Free energy of the Potts lattice gas on the honeycomb lattice

The infinite honeycomb lattice has sites A and B in each cell (x,y). The bonds are A–B, A–B(−1,0), A–B(0,−1) and their translates, where a bare letter means cell 0. Each site is empty (0, with n = 0) or holds a particle a, b or c (n = 1). sᵢⱼ is 1 for two particles of the same species and otherwise 0. The Boltzmann weight has a factor 5^sᵢⱼ for each bond and (1/5)^nᵢ for each site. Z sums these weights on a box of N sites with free boundaries. Bound p = lim (ln Z)/N, which is −βf per site.

Bounds are rounded outwards (lower ones down, upper ones up). Gaps and percentages come from the printed numbers.

Give the states 0, a, b, c independent probabilities (1/18, 83/90, 1/90, 1/90) on every site. By Gibbs–Bogoliubov, p is at least any state's entropy plus its mean log weight, here 0.33524 + 1.27611 ln 5 + (17/18) ln(1/5), so p ≥ 0.8690.

Order the sites by y, then x, then letter, and write the weight as a product of one factor W per site, which depends on that site and on a few earlier ones, its shield. Summing over the last site turns its W into a number R(shield), and so on backwards, so each site multiplies Z by between min R and max R. Moving a positive factor from some sites in one W to their translates in another leaves p unchanged, and can make R more even. Each site is numbered 0, and its shield 1, 2, … is the first k of its list, but always includes those before the semicolon, with which it interacts.
A: B(−1,0), B(0,−1); B(1,−1), B(2,−1), B(3,−1), B(−2,0)
B: A; B(1,−1), B(−1,0), B(2,−1), B(3,−1), B(−2,0)
Shield states are listed up to permuting the species.

With nothing moved, only the sites that interact with site 0 matter.
A: W = 5^(−n₀ + s₀₁ + s₀₂), so R(00) = 1 + 3×1/5 = 8/5, R(0a) = R(a0) = 2 + 2×1/5 = 12/5, R(aa) = 1 + 5 + 2×1/5 = 32/5, R(ab) = 3 + 1/5 = 16/5.
B: W = 5^(−n₀ + s₀₁), so R(0) = 1 + 3×1/5 = 8/5, R(a) = 2 + 2×1/5 = 12/5.
Hence 8/5 × 8/5 ≤ e^(2p) ≤ 32/5 × 12/5, and 0.470 ≤ p ≤ 1.366.

At k = 1, move factors from 1 of A to 0 of B; 2 of A to 0 of B and 1 of B to 0 of A.
A: W = 5^(−n₀ + s₀₁ + s₀₂) · (2/3)^(n₁ + n₂) · (7/4)^n₀, so R(00) = 1 + 3×7/20 = 41/20, R(0a) = R(a0) = 2/3 + 7/6 + 2×7/30 = 23/10, R(aa) = 4/9 + 35/9 + 2×7/45 = 209/45, R(ab) = 4/9 + 2×7/9 + 7/45 = 97/45.
B: W = 5^(−n₀ + s₀₁) · (3/2)^(2n₀) · (4/7)^n₁, so R(0) = 1 + 3×9/20 = 47/20, R(a) = 4/7 + 9/7 + 2×9/35 = 83/35.
Hence 41/20 × 47/20 ≤ e^(2p) ≤ 209/45 × 83/35, and 0.786 ≤ p ≤ 1.200.

At k = 2, move factors from 1 of A to 0 of B; 2 of A to 0 of B; 1 of B to 0 of A and 1,2 of A to 0,2 of B.
A: W = 5^(−n₀ + s₀₁ + s₀₂) · (10/17)^(n₁ + n₂) · (9/5)^n₀ · (6/5)^(n₁n₂) · (6/13)^s₁₂, so R(00) = 1 + 3×0.360 = 2.080, R(0a) = R(a0) = 0.588 + 1.059 + 2×0.212 = 2.071, R(aa) = 0.1916 + 1.7248 + 2×0.0690 ≈ 2.054, R(ab) = 0.4152 + 2×0.7474 + 0.1495 ≈ 2.060.
B: W = 5^(−n₀ + s₀₁) · (17/10)^(2n₀) · (5/9)^n₁ · (5/6)^(n₀n₂) · (13/6)^s₀₂, so R(00) = 1 + 3×0.578 = 2.734, R(0a) = 1 + 1.0436 + 2×0.4817 = 3.007, R(a0) = 0.5556 + 1.6056 + 2×0.3211 ≈ 2.803, R(aa) = 0.5556 + 2.8989 + 2×0.2676 ≈ 3.990, R(ab) = 0.5556 + 1.3380 + 0.5798 + 0.2676 = 2.741.
Hence, rounding outwards, 2.054 × 2.734 ≤ e^(2p) ≤ 2.080 × 3.990, and 0.862 ≤ p ≤ 1.059.

Next, arbitrary moved factors are optimized for each side separately, the lower one by a local search. The upper bound is then the Markov entropy decomposition, which replaces the entropy per site by that of a site given its shield. Gaps are relative to Δ = p − 0.6319, the gain over uniformly random states, which is 0.305 at the midpoint of the best bounds.
k | shield states | p ≥ | p ≤ | gap/Δ | time
1 | 7 | 0.895 | 1.118 | 73% | 0.1 s
2 | 10 | 0.904 | 1.024 | 39% | 0.2 s
3 | 30 | 0.912 | 0.986 | 24% | 0.2 s
4 | 102 | 0.921 | 0.955 | 11% | 0.3 s
5 | 374 | 0.924 | 0.952 | 9.2% | 2 s
6 | 1,430 | 0.930 | 0.944 | 4.6% | 24 s

Adding B(2,−1) for A and B(2,−1) for B at k = 4 divides the gap by 2.2, while adding B(3,−1) for A and B(3,−1) for B at k = 5 removes 18% of it. The Bethe approximation, 0.9203, lies 3.2% of Δ below the best lower bound. At k = 5, the upper bound is 1.366 with nothing moved, 1.118 with one-site factors, 0.958 with pairs and 0.952 with triples, as with all factors.

The local distribution that attains the k = 6 upper bound has, uncertified, ⟨sᵢⱼ⟩ = 0.597 and ⟨nᵢ⟩ = 0.849, against 0.851 and 0.944 in the product state. With the weight (1/5)^(nᵢ) changed to w^(nᵢ), w = 3/20 gives p ≤ 0.713 and w = 4/15 gives p ≤ 1.197. As p is convex in ln w, with slope ⟨nᵢ⟩, chords to p ≥ 0.930 prove 0.75 ≤ ⟨nᵢ⟩ ≤ 0.93, averaged over sites.